An electron in a disc with a magnetic field: local-energy bounds

In effective atomic units, H = ½(−i∇ + A)² acts in the 2D continuum region r < 4, with ψ = 0 at r = 4. The vector potential A_φ = 0.25r describes a uniform field B = 0.5. States go as e^(imφ). Bound E, the lowest level with m = 1, from both sides. Levels are counted within that sector.

Bounds, including intermediate ones, are rounded outwards (lower ones down, upper ones up). Gaps and shortfalls come from the printed numbers.

Here ½(m/r + A_φ)² = 0.5/r² + 0.25 + 0.03125r². Since 0.25 + 0.03125r² ≥ 0.25, and the lowest level without it is at least 0.4588, E ≥ 0.7088.

Put r = 4x and write the radial function as r f(x). On 0 < x < 1,
  Hf = [−x f″ − 3f′ + (8x + 16x³)f]/(32x).
The boundary condition is f(1) = 0. If f > 0 inside, E lies between the extremes of the local energy e = Hf/f (Barta). For e to stay finite, f needs f′(0) = 0 and f″(1) = −3f′(1).

For f = a₀ + a₁x + a₂x² + a₃x³ that means a₁ = 0, a₀ + a₁ + a₂ + a₃ = 0 and 3a₁ + 8a₂ + 15a₃ = 0, so f = 7 − 15x² + 8x³ = (1 − x)(7 + 7x − 8x²). Then e = (22 + 7x + 6x² + 14x³ − 16x⁴)/(28 + 28x − 32x²), which is least near x = 0.21 and greatest at x = 1, so 0.734 ≤ E ≤ 1.375.

Degree 4 allows:
  f = (1 − x)(3 + 3x − 6x² + 2x³) = 3 − 9x² + 8x³ − 2x⁴,
  f′ = −18x + 24x² − 8x³,
  f″ = −18 + 48x − 24x²,
  32x·Hf = 96x − 120x² + 24x³ + 64x⁴ − 160x⁵ + 128x⁶ − 32x⁷,
  e = (12 − 3x + 8x³ − 12x⁴ + 4x⁵)/(12 + 12x − 24x² + 8x³).
Expand both polynomials in x^j(1 − x)^(5 − j):
j | numerator | denominator | ratio
0 | 12 | 12 | 1.000
1 | 57 | 72 | 0.792
2 | 108 | 144 | 0.750
3 | 110 | 128 | 0.859
4 | 52 | 52 | 1.000
5 | 9 | 8 | 1.125
The denominators are positive, so f has no other zero and e is a weighted mean of the ratios. Rows 2 and 5 prove 0.750 ≤ E ≤ 1.125.

Degree 6 does better:
  f = (1 − x)(7 + 7x − 10x² − 12x³ + 17x⁴ − 5x⁵) = 7 − 17x² − 2x³ + 29x⁴ − 22x⁵ + 5x⁶,
  f′ = −34x − 6x² + 116x³ − 110x⁴ + 30x⁵,
  f″ = −34 − 12x + 348x² − 440x³ + 150x⁴,
  32x·Hf = 192x + 30x² − 720x³ + 754x⁴ − 280x⁵ − 208x⁶ + 504x⁷ − 352x⁸ + 80x⁹,
  e = (96 + 111x − 249x² + 128x³ − 12x⁴ − 116x⁵ + 136x⁶ − 40x⁷)/(112 + 112x − 160x² − 192x³ + 272x⁴ − 80x⁵).
Expand both polynomials in x^j(1 − x)^(7 − j):
j | numerator | denominator | ratio
0 | 96 | 112 | 0.8571
1 | 783 | 896 | 0.8739
2 | 2433 | 2864 | 0.8495
3 | 3908 | 4608 | 0.8481
4 | 3590 | 4064 | 0.8834
5 | 1807 | 2016 | 0.8963
6 | 473 | 544 | 0.8695
7 | 54 | 64 | 0.8438
Rows 7 and 5, rounded outwards, prove 0.8437 ≤ E ≤ 0.8964. Subdivision sharpens that to 0.8437 ≤ E ≤ 0.8770, with e least at x = 1.

The next level in the sector is Δ ≈ 1.09 higher. Polynomials fitted to flatten e about a numerical solution's energy, checked exactly, give:
degree | lower | upper | gap/Δ | seconds
5 | 0.830 | 0.914 | 0.077 | 0.008
7 | 0.8651 | 0.8709 | 0.0053 | 0.01
9 | 0.86783 | 0.86806 | 2.1e-4 | 0.01
11 | 0.8679406 | 0.8679470 | 5.9e-6 | 0.02
14 | 0.867943790 | 0.867943815 | 2.3e-8 | 0.03

At E ≈ 0.8679 the eigenfunction's series begins 1 − 2.47x² + 2.70x⁴, and f/7 begins 1 − 2.43x² − 0.286x³ + 4.14x⁴ − 3.14x⁵. The printed f of degree 6 has ⟨r⟩ ≈ 2.106, against 2.100 for the eigenfunction (both uncertified). Its bounds are 0.031 Δ apart, while its mean energy is only 2.6e-5 Δ above E (from unrounded values). The comparison bound falls short of the best upper bound by 0.15 Δ (potential's minimum).

Local-energy bounds on the lowest level at five values of m:
m | lower | upper
1 | 0.8679 | 0.8680
0 | 0.2805 | 0.2806
−1 | 0.3679 | 0.3680
−2 | 0.5231 | 0.5232
−3 | 0.7499 | 0.7501
So E lies above the lowest levels of m = 0, −1, −2 and −3.